TM gap above band 6 of a rectangular photonic crystal of round rods, with plane group p2gg

Light in the plane of an infinite crystal obeys −∇²E = (2πν)² εE, for the field perpendicular to the plane, where ν is 1 over the vacuum wavelength. The cell is spanned by perpendicular vectors of lengths 1 and 1.5. With centres in fractional coordinates, ε = 12 in discs of radius 0.13 centred at (0.15, 3/4), (0.35, 1/4), (0.65, 3/4) and (0.85, 1/4); ε = 12 in discs of radius 0.1 centred at (0, 0) and (1/2, 1/2); and ε = 2 elsewhere. Bound max ν₆(k) and min ν₇(k) over the Brillouin zone.

Bounds, including that on |k|, are rounded outwards (lower ones down, upper ones up). So are the percentages that bound gap/midgap, which come from the printed bounds on ν.

Wave vectors are listed in the reciprocal basis, so exp(2πi G·r) is periodic for integers G = (h, j), and |G|² = h² + (4/9)j². The discs fill f = 4×π×0.13²/1.5 ≈ 0.1416 and 2×π×0.1²/1.5 ≈ 0.04189 of the cell. So ε has mean 3.835 and Fourier coefficients 10 × Σ f F S, where F = 2J₁(x)/x at x = 2π|G| × radius, and S is the mean of exp(−2πi G·r) over the centres. These are the first few, with each entry calculated from unrounded values:

G | G² | x | F | S | coefficient
(0, 1) | 4/9 | 0.54, 0.42 | 0.963, 0.978 | 0, 0 | 0
(1, 0) | 1 | 0.82, 0.63 | 0.919, 0.951 | 0, 0 | 0
(1, 1) | 13/9 | 0.98, 0.76 | 0.884, 0.930 | 0, 1 | 0.390
(0, 2) | 16/9 | 1.09, 0.84 | 0.859, 0.915 | −1, 1 | −0.833
(1, 2) | 25/9 | 1.36, 1.05 | 0.786, 0.869 | 0, 0 | 0
(2, 0) | 4 | 1.63, 1.26 | 0.702, 0.815 | −0.309, 1 | 0.035
(0, 3) | 4 | 1.63, 1.26 | 0.702, 0.815 | 0, 0 | 0

Write [g] for a function's matrix in the kept plane waves. Ritz's method, with [ε], gives upper bounds. By Cauchy–Schwarz, multiplication by a positive g is at least the operator that is [1/g]⁻¹ on those waves and 0 on the rest. Apply that to g = c − ε, with a constant c > 12. The omitted waves then decouple and see ε = c. So replacing [ε] by c − [1/g]⁻¹ gives lower bounds, so long as each omitted wave has |k + G|² ≥ cν².

Symmetry and time reversal leave 1/4 of the zone, a quadrilateral with corners Γ = (0, 0), Y = (0, 1/2), X = (1/2, 0) and S = (1/2, 1/2). There |k| ≤ 0.601, so c = (least omitted |G| − 0.601)²/0.68², rounded down, serves up to ν = 0.68. Where a coarse search puts the edges:

waves | next G² | c | ν₆ at Γ | ν₇ at Γ | time
15 | 4 | 4.23 | ≤ 0.556, no lower bound | ≤ 0.628, no lower bound | 5 ms
47 | 97/9 | 15.5 | [0.460, 0.523] | [0.546, 0.606] | 13 ms
133 | 256/9 | 48.4 | [0.5087, 0.5138] | [0.5933, 0.5978] | 44 ms
349 | 676/9 | 140 | [0.5122, 0.5134] | [0.59636, 0.59731] | 0.3 s

With 349 waves, the symmetry points and corners have:

k | vacuum ν² | ν₆ | ν₇
Γ | 0, 4/9 (×2), 1 (×2), 13/9 (×4) | [0.512, 0.514] | [0.596, 0.598]
Y | 1/9 (×2), 1 (×2), 10/9 (×4) | [0.467, 0.469] | [0.613, 0.615]
X | 1/4 (×2), 25/36 (×4), 73/36 (×4) | [0.449, 0.451] | [0.635, 0.636]
S | 13/36 (×4), 5/4 (×4) | [0.487, 0.489] | [0.613, 0.615]

The quadratic form is convex in k. So on a triangle, the top Ritz value in the centre's six lowest states is greatest at a corner, and bounds ν₆ from above. Five triangles give ν₆ ≤ 0.5307:

corners | its ν there
Γ, Y, (1/4, 1/4) | 0.5307, 0.4873, 0.5066
Γ, (1/4, 0), (1/4, 1/4) | 0.5256, 0.5034, 0.5028
(1/4, 0), X, (1/4, 1/4) | 0.5017, 0.4623, 0.5112
(1/4, 1/4), Y, S | 0.5061, 0.4871, 0.5115
(1/4, 1/4), X, S | 0.5086, 0.4660, 0.5150

For ν₇, take the lower-bound form, replace it by its tangent in k at the centre, and add a large penalty, of rank six, on its own six lowest states there. The least eigenvalue is then at most ν₇², and concave in k, so it's least at a corner. Five triangles give ν₇ ≥ 0.5739:

corners | its ν there
Γ, Y, (1/4, 1/4) | 0.5807, 0.5941, 0.6011
Γ, (1/4, 0), (1/4, 1/4) | 0.5753, 0.6143, 0.6099
(1/4, 0), X, (1/4, 1/4) | 0.6152, 0.6209, 0.6106
(1/4, 1/4), Y, S | 0.6113, 0.5739, 0.5806
(1/4, 1/4), X, S | 0.6077, 0.6181, 0.5884

Now bisect the worst cell repeatedly, each half keeping its parent's bound if that is better.

triangles | max ν₆ ≤ | min ν₇ ≥ | gap/midgap ≥ | time
2 + 2 | 0.5603 | 0.5332 | not proved | 0.2 s
5 + 5 | 0.5307 | 0.5739 | 7.8% | 0.5 s
20 + 20 | 0.5136 | 0.5938 | 14.4% | 2.3 s
80 + 80 | 0.5134 | 0.5963 | 14.9% | 9.7 s

So 0.5134 < ν < 0.5963 has no TM mode. Conversely ν₆ ≥ 0.5122 at Γ and ν₇ ≤ 0.59731 there too, which encloses both edges and limits the ratio to 15.4%. Before rounding, the cutoff's uncertainty in those two levels makes up nearly all of the enclosures' combined width. Those two Ritz states hold 85% and 45% of their electric energy where ε = 12.

TE modes fill this gap: band 3 runs from below 0.383 at S to above 0.583 at Y and band 6 runs from below 0.518 at X to above 0.662 at Γ.

With 147 waves and other sizes:

radius | max ν₆ | min ν₇
0.115, 0.085 | [0.543, 0.552] | [0.622, 0.629]
0.125, 0.095 | [0.517, 0.526] | [0.601, 0.608]
0.135, 0.105 | [0.496, 0.503] | [0.580, 0.588]
0.145, 0.115 | [0.477, 0.484] | [0.558, 0.567]

Raising ε anywhere lowers every frequency, so 0.552 < ν < 0.558 stays free of TM modes even if each radius errs independently by up to 0.015.